Weighted cluster bounds for the site-dependent Hubbard model on the martini lattice at n = 1

Spin-½ electrons move on an infinite two-dimensional lattice with sites A, B, C and D in each cell. Each cell's bonds, with the far end's cell offset in brackets, are of two types:
  α (spokes): A–B, C–A(1,0), D–A(0,1), with t = 1
  β (triangles): B–C, B–D, C–D, with t = 1.5
Each site has three bonds.

  H = −Σ_bonds t T_ij + Σ_sites U d_i,

with T_ij = Σ_σ (c†_iσ c_jσ + h.c.), n_i = n_i↑ + n_i↓ and d_i = n_i↑ n_i↓. Here U = −4 on A; U = 12 on B, C and D. There is n = 1 electron per site, and e is the ground-state energy per site. How well do clusters of 2 to 8 sites, and stars, bound e from below?

Bounds are rounded outwards (lower ones down, upper ones up), and levels are rounded down unless marked “about”. Unless stated otherwise, gaps and percentages come from the printed numbers.

Single bonds. Sharing each site's terms equally among its bonds writes H as a sum of two-site operators h.
  α, 3 per cell (1 = A, 2 = B): h = −T_12 − (4/3) d_1 + 4 d_2. Its covalent and two ionic singlets form [[0, −√2, −√2], [−√2, −4/3, 0], [−√2, 0, 4]]. With N = 0 to 4 electrons the lowest levels are 0, −1, −2.3277, 4/3 − (1/3)√73 ≥ −1.5147 and 8/3.
  β, 3 per cell (1 = B, 2 = C): h = −1.5 T_12 + 4(d_1 + d_2). Its covalent and even ionic singlets form [[0, −3], [−3, 4]]. The levels are 0, −1.5, 2 − √13 ≥ −1.6056, 2.5 and 8.
The minima add, so e ≥ [3 × (−2.3277) + 3 × (−1.6056)]/4 ≥ −2.9500.

Stars. Give each site its own terms, with μ = 1, and half of each of its bonds. Its neighbours then enter through a single orbital 2, with hopping ½√(Σt²).
  A: Σt² = 3 × 1², so h = −√0.75 T_12 − 4 d_1 − n_1, with lowest levels 0, −1.5, −6.2966, −3.5 − √7 ≥ −6.1458 and −6 for N = 0 to 4.
  B, C and D: Σt² = 1² + 2 × 1.5², so h = −√1.375 T_12 + 12 d_1 − n_1, with lowest levels 0, −0.5 − 0.25√26 ≥ −1.7748, −2.3785, 4.5 − 0.25√506 ≥ −1.1237 and 10 for N = 0 to 4.
So e ≥ [−6.2966 + 3 × (−2.3785) + 1 × 4]/4 ≥ −2.3581.

Upper bounds come from trial states. Uncorrelated sites, filled at random so as to minimize just the on-site terms, have energy −1. A Hartree–Fock state in a tripled cell (local spins up to 0.28, hardly any net spin) gives e ≤ −1.7954. Separate strips holding 11/12 of the bonds, in matrix-product states of bond dimension 50, give e ≤ −2.1221. A gap is the distance from a lower bound to −2.1221, relative to the energy −1 + 2.1221 = 1.1221 gained over the uncorrelated sites.

Anderson's clusters. Averaging a ground state over the lattice's symmetries keeps its energy and gives equivalent terms equal means. The equivalent sites are B ~ C ~ D. So if a cluster operator h has the same total coefficient, for each type of term, as one cell of H − μ Σ n_i, then 4e − 4μ = ⟨h⟩, which is at least the lowest level λ of h over all sectors of particle number and Sᶻ. Each bound has its own best μ, and a cluster's means refer to a mixture of the lowest states of h with the right density. The table gives the lower bound on e when each total is shared equally, and when the shares are optimized. Sites are named by position, so B10 is site B of cell (1,0).
row | sites | shape | bonds | largest sector | equal weights | optimized | gap | seconds
(a) | A00 B00 C00 | path | 1α 1β | 9 | −2.3772 | −2.3588 | 21% | <0.1
(b) | A00 B00 C00 D00 | triangle, one dangling site | 1α 3β | 36 | −2.3841 | −2.2791 | 14% | <0.1
(c) | A00 B00 C00 D00 A01 | triangle, two dangling sites | 2α 3β | 100 | −2.2465 | −2.2310 | 9.7% | 0.1
(d) | B00 C00 D00 A01 B01 C01 | triangle, three dangling sites | 2α 4β | 400 | −2.2545 | −2.2068 | 7.5% | 0.5
(e) | A00 B00 C00 D00 A01 A10 | triangle, three dangling sites | 3α 3β | 400 | −2.1904 | −2.1904 | 6.1% | 0.1
(f) | B00 C00 D00 A01 B01 C01 D01 | two triangles | 2α 6β | 1225 | −2.2199 | −2.1965 | 6.6% | 0.8
(g) | A00 B00 C00 D00 A01 B01 A10 | triangle, four dangling sites | 4α 3β | 1225 | −2.2690 | −2.1790 | 5.1% | 1
(h) | B01 C01 D01 B10 C10 D10 A11 B11 | two triangles, one dangling site | 3α 6β | 4900 | −2.2181 | −2.1578 | 3.2% | 5
(i) | A01 B01 C01 D01 A02 D10 A11 B11 | triangle, five dangling sites | 5α 3β | 4900 | −2.3353 | −2.1667 | 4.0% | 5
With equal weights (b), (d), (f), (g), (h) and (i) each lose to some smaller cluster. Optimized, (g) with 7 sites beats every equal-weight row. At equal size, optimized (g) beats (f) despite having fewer bonds.

Number the sites as listed, from 1. Row (a) has bonds α 12, β 23. Its optimized weights, at μ = 1.27, round to
  h = −3 T_12 − 4.5 T_23 − 4 d_1 + 22.19 d_2 + 13.81 d_3 − 1.27 n_1 − 2.9 n_2 − 0.91 n_3.
With 0, 1, 2, … electrons the lowest levels are about 0.00, −7.45, −11.78, −14.514, −14.517, −0.04, 21.84. The proved minimum gives e ≥ [−14.5172 + 1.27 × 4]/4 = −2.3593. A separate certificate, not shown, has less rounded coefficients, and its own minimum over all particle numbers gives −2.3588.

Row (c) has bonds α 12 45, β 23 24 34. Its optimized weights, at μ = 0.03, round to
  h = −3(T_12 + T_45)/2 − 1.92(T_23 + T_34)/2 − 2.58 T_24 − 4(d_1 + d_5)/2 + 30.97(d_2 + d_4)/2 + 5.03 d_3 − 0.03(n_1 + n_5)/2 − 0.8(n_2 + n_4)/2 + 0.71 n_3.
The levels are about 0.00, −3.95, −5.96, −7.04, −8.48, −9.044, −9.044, −6.29, −0.29, 13.98, 31.76. The proved minimum gives e ≥ [−9.0445 + 0.03 × 4]/4 ≥ −2.2312. A separate certificate with less rounded coefficients gives −2.2310.

Row (d) has bonds α 34 45, β 12 13 23 56. Its optimized weights, at μ = 2.08, round to
  h = −1.87 T_34 − 1.13 T_45 − 0.03 T_12 − 4.21(T_13 + T_23)/2 − 0.26 T_56 − 4 d_4 + 12.66(d_1 + d_2)/2 + 20.38 d_3 + 1.88 d_5 + 1.08 d_6 − 2.08 n_4 − 2.98(n_1 + n_2)/2 − 2.83 n_3 − 0.34 n_5 − 0.09 n_6.
The levels are about 0.00, −5.86, −10.67, −14.43, −16.81, −17.146, −17.149, −17.117, −16.04, −14.24, −9.91, −2.99, 15.36. The proved minimum gives e ≥ [−17.1492 + 2.08 × 4]/4 = −2.2073. A separate certificate with less rounded coefficients gives −2.2068.

Row (h) has bonds α 27 67 78, β 12 13 23 45 46 56. In its certificate, at μ = 2.46, h is the sum over rows of the coefficient times the average of the operators.
operators | equal share | mean at equal shares (uncertified) | optimized coefficient, rounded
T_ij on α bonds, total −3:
  T_27, T_67 | 2/3 | 0.43 | −2.25
  T_78 | 1/3 | 0.37 | −0.75
T_ij on β bonds, total −4.5:
  T_12, T_23, T_46, T_56 | 2/3 | 1.09 | −4.02
  T_13, T_45 | 1/3 | 1.13 | −0.48
d_i on B, C and D, total 36:
  d_1, d_3, d_4, d_5 | 4/7 | 0.03 | 16.76
  d_2, d_6 | 2/7 | 0.03 | 19.24
  d_8 | 1/7 | 0.01 | 0
n_i on B, C and D, total −7.38:
  n_1, n_3, n_4, n_5 | 4/7 | 0.70 | −4.19
  n_2, n_6 | 2/7 | 0.64 | −3.12
  n_8 | 1/7 | 0.83 | −0.07
The terms that leave no choice add −4 d_7 − 2.46 n_7.
The levels are about 0.00, −4.05, −10.10, −12.84, −15.33, −16.95, −18.473, −18.472, −18.468, −18.444, −18.41, −15.33, −12.26, −8.50, −4.70, 3.74, 12.32. The proved minimum gives e ≥ [−18.4731 + 2.46 × 4]/4 ≥ −2.1583. A separate certificate with less rounded coefficients gives −2.1578. Equal weights let ⟨n_8⟩ exceed ⟨n_2⟩ by 0.19, and the optimum brings both to about 0.69.

Reweighting (h) gains 0.0603, or 63% of its gap at equal weights. By the unrounded bounds of separate runs, reweighting only n_i gives 39% of that gain, only d_i gives 18% and only T_ij gives 3%. Reweighting all but n_i gives 36%, all but d_i gives 43% and all but T_ij gives 77%.

The gap 0.0357 of (h) splits among the terms of H by the difference of their uncertified means:
term | coefficient per site | mean in the bound | in the best trial state | part of the gap
T_ij on α bonds | −0.75 | 0.34532 | 0.24453 | 0.076
T_ij on β bonds | −1.125 | 1.05326 | 1.06853 | −0.017
d_i on A | −1 | 0.93359 | 0.95518 | −0.022
d_i on B, C and D | 9 | 0.02442 | 0.02428 | −0.001

Result: −2.1578 ≤ e ≤ −2.1221, a gap of 3.2%. The lower bound comes from the separate certificate for row (h). The best mean-field energy found, −1.7954, is too high by 0.3267 to 0.3624.